Squares of differential operators for a quartic dispersion

(a) On the line, with p = −i d/dx, let H = p⁴ + 3px²p + 2p² + 2x². Enclose E₀, the infimum of ⟨H⟩.
(b) As in (a), with H = p⁴ + 3px²p + 2p² + 3x².
(c) As in (a), with H = p⁴ + 3px²p + 2p² + 6x².

Bounds are rounded outwards (lower ones down, upper ones up). Gaps and percentages come from the rounded numbers as printed.

(a) H is real, so take ψ real. Products are reduced by parts: ∫fψψ′ = −½∫f′ψ², ∫fψ′ψ″ = −½∫f′ψ′² and ∫fψψ″ = ∫(½f″ψ² − fψ′²).

The squares
  ‖ψ″ + (1/2)ψ‖² = ⟨p⁴ − p² + 1/4⟩
  3‖xψ′‖² = ⟨3px²p⟩
  3‖ψ′ + (19/24)xψ‖² = ⟨3p² + (361/192)x² − 19/8⟩
  (23/192)‖xψ‖² = ⟨(23/192)x²⟩
add up to ⟨H − 17/8⟩, so E₀ ≥ 17/8 > 2.12.

Mixing xψ′ into the squares does better:
  ‖ψ″ + (17/10)xψ′ + (11/10)ψ‖² = ⟨p⁴ + (289/100)px²p − (39/10)p² − 33/50⟩
  (11/100)‖xψ′ + (3/11)ψ‖² = ⟨(11/100)px²p − 6/275⟩
  (59/10)‖ψ′ + (34/59)xψ‖² = ⟨(59/10)p² + (578/295)x² − 17/5⟩
  (12/295)‖xψ‖² = ⟨(12/295)x²⟩
These add up to ⟨H − 449/110⟩, so E₀ ≥ 449/110 > 4.08.

The state e^(−x²/3) has ⟨p⁴⟩ = 1/3, ⟨px²p⟩ = 3/4, ⟨p²⟩ = 1/3 and ⟨x²⟩ = 3/4, so E₀ ≤ 1/3 + 9/4 + 2/3 + 3/2 = 19/4 = 4.75.

So 4.08 ≤ E₀ ≤ 4.75, a gap of 22% of the height above the least value of H's Weyl symbol (3.07). Numerically (uncertified) E₀ ≈ 4.572. On the same scale the lower bounds 2.12 and 4.08 miss it by 80% and 16%, and the upper by 5.8%.

(b) The squares
  ‖ψ″ + (1/2)ψ‖² = ⟨p⁴ − p² + 1/4⟩
  3‖xψ′‖² = ⟨3px²p⟩
  3‖ψ′ + xψ‖² = ⟨3p² + 3x² − 3⟩
add up to ⟨H − 11/4⟩, so E₀ ≥ 11/4 = 2.75.

Mixing xψ′ into the squares does better:
  ‖ψ″ + (5/3)xψ′ + (4/3)ψ‖² = ⟨p⁴ + (25/9)px²p − (13/3)p² − 4/9⟩
  (2/9)‖xψ′ + (1/2)ψ‖² = ⟨(2/9)px²p − 1/18⟩
  (19/3)‖ψ′ + (13/19)xψ‖² = ⟨(19/3)p² + (169/57)x² − 13/3⟩
  (2/57)‖xψ‖² = ⟨(2/57)x²⟩
These add up to ⟨H − 29/6⟩, so E₀ ≥ 29/6 > 4.83.

The state e^(−3x²/8) has ⟨p⁴⟩ = 27/64, ⟨px²p⟩ = 3/4, ⟨p²⟩ = 3/8 and ⟨x²⟩ = 2/3, so E₀ ≤ 27/64 + 9/4 + 3/4 + 2 = 347/64 < 5.43.

So 4.83 ≤ E₀ ≤ 5.43, a gap of 16% of the height above the least value of H's Weyl symbol (3.78). Numerically (uncertified) E₀ ≈ 5.276. On the same scale the lower bounds 2.75 and 4.83 miss it by 67% and 12%, and the upper by 4.1%.

(c) The squares
  ‖ψ″ + (1/3)ψ‖² = ⟨p⁴ − (2/3)p² + 1/9⟩
  3‖xψ′‖² = ⟨3px²p⟩
  (8/3)‖ψ′ + (3/2)xψ‖² = ⟨(8/3)p² + 6x² − 4⟩
add up to ⟨H − 35/9⟩, so E₀ ≥ 35/9 > 3.88.

Mixing xψ′ into the squares does better:
  ‖ψ″ + (17/10)xψ′ + (7/5)ψ‖² = ⟨p⁴ + (289/100)px²p − (9/2)p² − 21/50⟩
  (11/100)‖xψ′ + (2/11)ψ‖² = ⟨(11/100)px²p − 9/550⟩
  (13/2)‖ψ′ + (62/65)xψ‖² = ⟨(13/2)p² + (1922/325)x² − 31/5⟩
  (28/325)‖xψ‖² = ⟨(28/325)x²⟩
These add up to ⟨H − 73/11⟩, so E₀ ≥ 73/11 > 6.63.

The state e^(−x²/2) has ⟨p⁴⟩ = 3/4, ⟨px²p⟩ = 3/4, ⟨p²⟩ = 1/2 and ⟨x²⟩ = 1/2, so E₀ ≤ 3/4 + 9/4 + 1 + 3 = 7.

So 6.63 ≤ E₀ ≤ 7.00, a gap of 6.8% of the height above the least value of H's Weyl symbol (5.42). Numerically (uncertified) E₀ ≈ 6.923. On the same scale the lower bounds 3.88 and 6.63 miss it by 56% and 5.4%, and the upper by 1.4%.